A Delsarte–Yudin test of the harmonic frame {0, 1, 3, 4} modulo 10 as a ground state of 1/r on ℂP³

N = 10 pure states of a system with 4 levels act as classical particles. Unit vectors x and y have the distance r = √(1 − |⟨x,y⟩|²). The energy E sums 1/r over all 45 pairs, and E₀ is its minimum. The candidate is the states with amplitudes ω^(ja)/√4, where ω = exp(2πi/10), a runs over 0, 1, 3, 4, and j = 0, …, 9.

Bounds are rounded outwards (lower ones down, upper ones up). Unlike other decimals, differences from a bound (also as percentages) use its printed value, and shares of the slack are rounded so that they add up.

Among the a, the differences 1, 2, …, 5 modulo 10 occur 2, 1, 2, 1, 0 times. So |Σ ω^(ja)|² = 5, 1, 5, 1, 0 for j = 1, …, 5, and dividing by 16 gives the squared overlaps.

With t = |⟨x,y⟩|², a pair has f(t) = 1/(1 − t)^(1/2). The zonal polynomials of ℂP³ are P₁ = (4t − 1)/3, P₂ = (15t² − 10t + 1)/6, P₃ = (56t³ − 63t² + 18t − 1)/10, P₄ = (210t⁴ − 336t³ + 168t² − 28t + 1)/15, … Decimals are calculated from unrounded values, and then rounded.
t | partners n | f | P₁ | P₂ | P₃ | P₄
0 | 1 | 1 | −1/3 | 1/6 | −1/10 | 1/15
1/16 | 4 | 1.032796 | −1/4 | 37/512 | −11/1024 | −377/32768
5/16 | 4 | 1.206045 | 1/12 | −169/1536 | 93/5120 | 13273/491520
So E/N = ½ Σ n f = 4.977682. The candidate's structure factors S_k = 1 + Σ n P_k are S₁ = 0, S₂ = 65/64, S₃ = 119/128, S₄ = 4623/4096, so it's a 1-design. Any configuration's S_k are sums of squares, and for h = Σ c_k P_k,
2E/N = 10c₀ − h(1) + Σ n (f − h) + Σ_(k≥1) c_k S_k.
A bound needs h ≤ f and c₁, c₂, … ≥ 0.

Interpolating f at its own 0, 1/16, 1/16, 5/16, 5/16 gives Newton coefficients 1, 0.5247289, 0.4175257, 0.4837576, 0.599798, and h = 1.191435 + 0.7659327 P₁ + 0.4926563 P₂ + 0.2108969 P₃ + 0.04284272 P₄. It proves E₀/N ≥ 4.6052, and misses the candidate by (c₂S₂ + c₃S₃ + c₄S₄)/2 ≈ 0.372.

With S₁ = 0 the 9 partners have the mean t = 1/6, so Jensen's inequality suggests a tangent there. At t = 1/6, f = 1.095445 and f′ = 0.6572671, so the tangent is h = 1.150217 + 0.4929503 P₁. The slack f − h = (t − 1/6)² f⁽²⁾(ξ)/2 is nonnegative, like every derivative of f. Hence E₀/N ≥ (10c₀ − h(1))/2 ≈ (10 × 1.150217 − 1.64317)/2, and
4.9295 ≤ E₀/N ≤ 4.9777.

These bounds differ by 0.0482, which is 11% of the 0.422 saved over random positions. Of the slack, 14.6% comes from t = 0, 24.2% from t = 1/16 and 61.2% from t = 5/16. The candidate is not a ground state: numerical descent reaches a verified E/N ≤ 4.9296, which is below the candidate's E/N by 0.0481, or over 99% of the gap. So 4.9295 ≤ E₀/N ≤ 4.9296.